Moment hierarchy for the spin-1/2 XYZ model on the square lattice with third-neighbour bonds, J = (1, 0.5), η = 0.5, Δ = 0.4

Spins 1/2 with Pauli matrices X, Y, Z sit on the infinite square lattice with third-neighbour bonds. Its 2D cell has one site (A), and A(1,0) is A shifted by (1,0) cells. Each cell's four bonds form two symmetry classes:
class 1, J₁ = 1: A–A(1,0), A–A(0,1) (first neighbours, making a connected net)
class 2, J₂ = 0.5: A–A(2,0), A–A(0,2) (third neighbours, making separate nets)
H = Σ J (XᵢXⱼ + η YᵢYⱼ + Δ ZᵢZⱼ) counts each bond once, with η = 0.5 and Δ = 0.4. Bound the ground-state energy per site, e.

Bounds and proved ranges are rounded outwards (lower ends down, upper ends up). Gaps and percentages come from the printed numbers.

Let x₁, x₂ be the means of ⟨XX⟩ over each class, y₁, y₂ those of ⟨YY⟩ over each class and z₁, z₂ those of ⟨ZZ⟩ over each class. Then e = 2x₁ + x₂ + y₁ + 0.5 y₂ + 0.8 z₁ + 0.4 z₂. Squares give a first bound. Products are symmetrized, so that anticommuting strings cancel, and a string outside H is bounded by ±1.
Call A site 0 and A(1,0), A(−1,0), A(0,1), A(0,−1), A(2,0), A(−2,0), A(0,2), A(0,−2) sites 1 to 8, with T₁ = X₀X₁+X₀X₂+X₀X₃+X₀X₄, T₂ = X₀X₅+X₀X₆+X₀X₇+X₀X₈, T₃ = Y₀Y₁+Y₀Y₂+Y₀Y₃+Y₀Y₄, T₄ = Y₀Y₅+Y₀Y₆+Y₀Y₇+Y₀Y₈, T₅ = Z₀Z₁+Z₀Z₂+Z₀Z₃+Z₀Z₄ and T₆ = Z₀Z₅+Z₀Z₆+Z₀Z₇+Z₀Z₈. For V = 6.29 + T₁ + 0.44 T₂ + 0.59 T₃ + 0.24 T₄ + 0.51 T₅ + 0.19 T₆,
  0 ≤ V² = 39.5641 + 12.58 T₁ + 5.5352 T₂ + 7.4222 T₃ + 3.0192 T₄ + 6.4158 T₅ + 2.3902 T₆ + T₁² + 0.88 T₁T₂ + 1.18 T₁T₃ + 0.48 T₁T₄ + 1.02 T₁T₅ + 0.38 T₁T₆ + 0.1936 T₂² + 0.5192 T₂T₃ + 0.2112 T₂T₄ + 0.4488 T₂T₅ + 0.1672 T₂T₆ + 0.3481 T₃² + 0.2832 T₃T₄ + 0.6018 T₃T₅ + 0.2242 T₃T₆ + 0.0576 T₄² + 0.2448 T₄T₅ + 0.0912 T₄T₆ + 0.2601 T₅² + 0.1938 T₅T₆ + 0.0361 T₆².
On average T₁ = 4x₁, T₂ = 4x₂, T₃ = 4y₁, T₄ = 4y₂, T₅ = 4z₁, T₆ = 4z₂, T₁² ≤ 12 + 4x₂, T₁T₂ ≤ 12 + 4x₁, T₁T₃ = −4z₁, T₁T₄ = 0, T₁T₅ = −4y₁, T₁T₆ = 0, T₂² ≤ 16, T₂T₃ = 0, T₂T₄ = −4z₂, T₂T₅ = 0, T₂T₆ = −4y₂, T₃² ≤ 12 + 4y₂, T₃T₄ ≤ 12 + 4y₁, T₃T₅ = −4x₁, T₃T₆ = 0, T₄² ≤ 16, T₄T₅ = 0, T₄T₆ = −4x₂, T₅² ≤ 12 + 4z₂, T₅T₆ ≤ 12 + 4z₁ and T₆² ≤ 16, so 51.4328 x₁ + 25.776 x₂ + 26.7416 y₁ + 12.8004 y₂ + 21.7184 z₁ + 9.7564 z₂ ≥ −79.7433.
Multiplying by 0.03739 gives e ≥ −2.98161 + R, with the remainder R = 0.07693 x₁ + 0.03624 x₂ + 0.00014 y₁ + 0.0214 y₂ − 0.01206 z₁ + 0.03521 z₂ (rounded away from zero). Since x₁ ≥ −1, x₂ ≥ −1, y₁ ≥ −1, y₂ ≥ −1, z₁ ≤ 1 and z₂ ≥ −1, R ≥ −0.18198. So e ≥ −3.1636.

Any state bounds e from above. These repeat a unit along the given cell vectors, perhaps with commuting or disjoint gates on top, so that interval arithmetic can evaluate them on the infinite lattice.
optimized unit | repeated by | e ≤
three unentangled spins | (1,1) (1,−2) | −1.1666
three spins with 12 commuting gates exp(−iθSᶻSᶻ), one a bond, in local axes | (1,1) (1,−2) | −1.3301
one 16-site cluster | (4,0) (1,4) | −1.3656
one 16-site cluster joined by four 4-site gates | (4,0) (1,4) | −1.3864

The matrix ⟨P†Q⟩ over any list of operators is positive semidefinite in every state. A ground state averaged over symmetries keeps its energy, so entries can be equated under translations and 8 point operations, and many vanish or coincide by spin symmetries and time reversal. Optimizing over the remaining entries, or moments, is a semidefinite program, whose dual certificate is verified in interval arithmetic. The list is centred on A, with 1 included, and reach is the sum of an operator's sites' distances from the centre, in bonds. For example, with A, A(1,0), A(2,0), A(−1,0) as sites 0 to 3, the matrix's real part includes
P \ Q | X₀ | X₁ | X₂ | iZ₀Y₂ | iZ₀Y₃
X₀ | 1 | x₁ | x₂ | y₂ | y₁
X₁ | x₁ | 1 | x₁ | 0 | 0
X₂ | x₂ | x₁ | 1 | −z₂ | 0
iZ₀Y₂ | y₂ | 0 | −z₂ | 1 | ⟨Y₂Y₃⟩
iZ₀Y₃ | y₁ | 0 | 0 | ⟨Y₂Y₃⟩ | 1

rung | operators added (how many) | moments | e ≥ | relative gap to −1.3864 | seconds
1 | X, Y, Z to reach 1 (27); H's own bond strings to reach 1 (24) | 21 | −1.9351 | 40% | <0.1
2 | X, Y, Z to reach 5 (603); H's own bond strings to reach 4 (258) | 1233 | −1.8590 | 34% | 3
3 | other Pauli strings on bonds to reach 2 (84) | 1314 | −1.6567 | 19% | 3
4 | other Pauli strings on bonds to reach 4 (516) | 2355 | −1.6544 | 19% | 9

Starting from rung 3's −1.6567, each group of operators is either dropped or extended by one shell:
operators | e ≥ if dropped | next reach (how many) | moments | e ≥ if extended
X, Y, Z | −1.8575 | not run | – | –
H's own bond strings | −1.7226 | not run | – | –
other Pauli strings on bonds | −1.8590 | 3 (348) | 2028 | −1.6551
Dropping other Pauli strings on bonds costs most, 0.2023 or 75% of that rung's gap.

Rung 4 raises the −3.1636 worked out above to −1.6544, with a separate certificate that isn't printed. So −1.6544 ≤ e ≤ −1.3864, which is 0.2198 to 0.4878 below the unentangled state's −1.1666. Diagonalizing 15 sites with periods (4,1) (1,4) gives an uncertified −1.4568. Minimizing and maximizing a mean under rung 3 and e ≤ −1.3864 bounds it too.
symmetry-averaged mean | rung 4, uncertified | best trial state | proved range
x₁ | −0.431 | −0.488 | −0.847 to −0.102
x₂ | −0.136 | 0.132 | −0.794 to 0.703
y₁ | −0.342 | −0.317 | not run
y₂ | −0.062 | 0.021 | not run
z₁ | −0.328 | −0.306 | not run
z₂ | −0.052 | 0.019 | −0.535 to 0.489
XX on A–A(1,1) (2 steps) | 0.194 | not run | −0.128 to 0.776
XX on A–A(2,1) (2 steps) | 0.075 | not run | −0.706 to 0.393
XX on A–A(3,1) (3 steps) | −0.205 | not run | −0.540 to 0.697
XX on A–A(3,2) (3 steps) | −0.117 | not run | not run
XX on A–A(3,3) (4 steps) | 0.311 | not run | not run

At other values of Δ, rung 3 and a state with commuting gates, its repeating unit and angles chosen afresh for each row, give these bounds, beside some of the rung's uncertified means:
Δ | e ≥ | e ≤ | relative gap | z₁ | z₂ | XX on A–A(1,1)
−0.2 | −1.2528 | −1.1739 | 6.7% | −0.30 | −0.04 | 0.18
0 | −1.3837 | −1.2076 | 15% | −0.31 | −0.05 | 0.19
0.2 | −1.5177 | −1.2616 | 20% | −0.32 | −0.05 | 0.19
0.6 | −1.8025 | −1.4354 | 26% | −0.34 | −0.07 | 0.19
0.8 | −1.9575 | −1.5773 | 24% | −0.36 | −0.09 | 0.19
1.2 | −2.3160 | −1.8843 | 23% | −0.41 | −0.14 | 0.16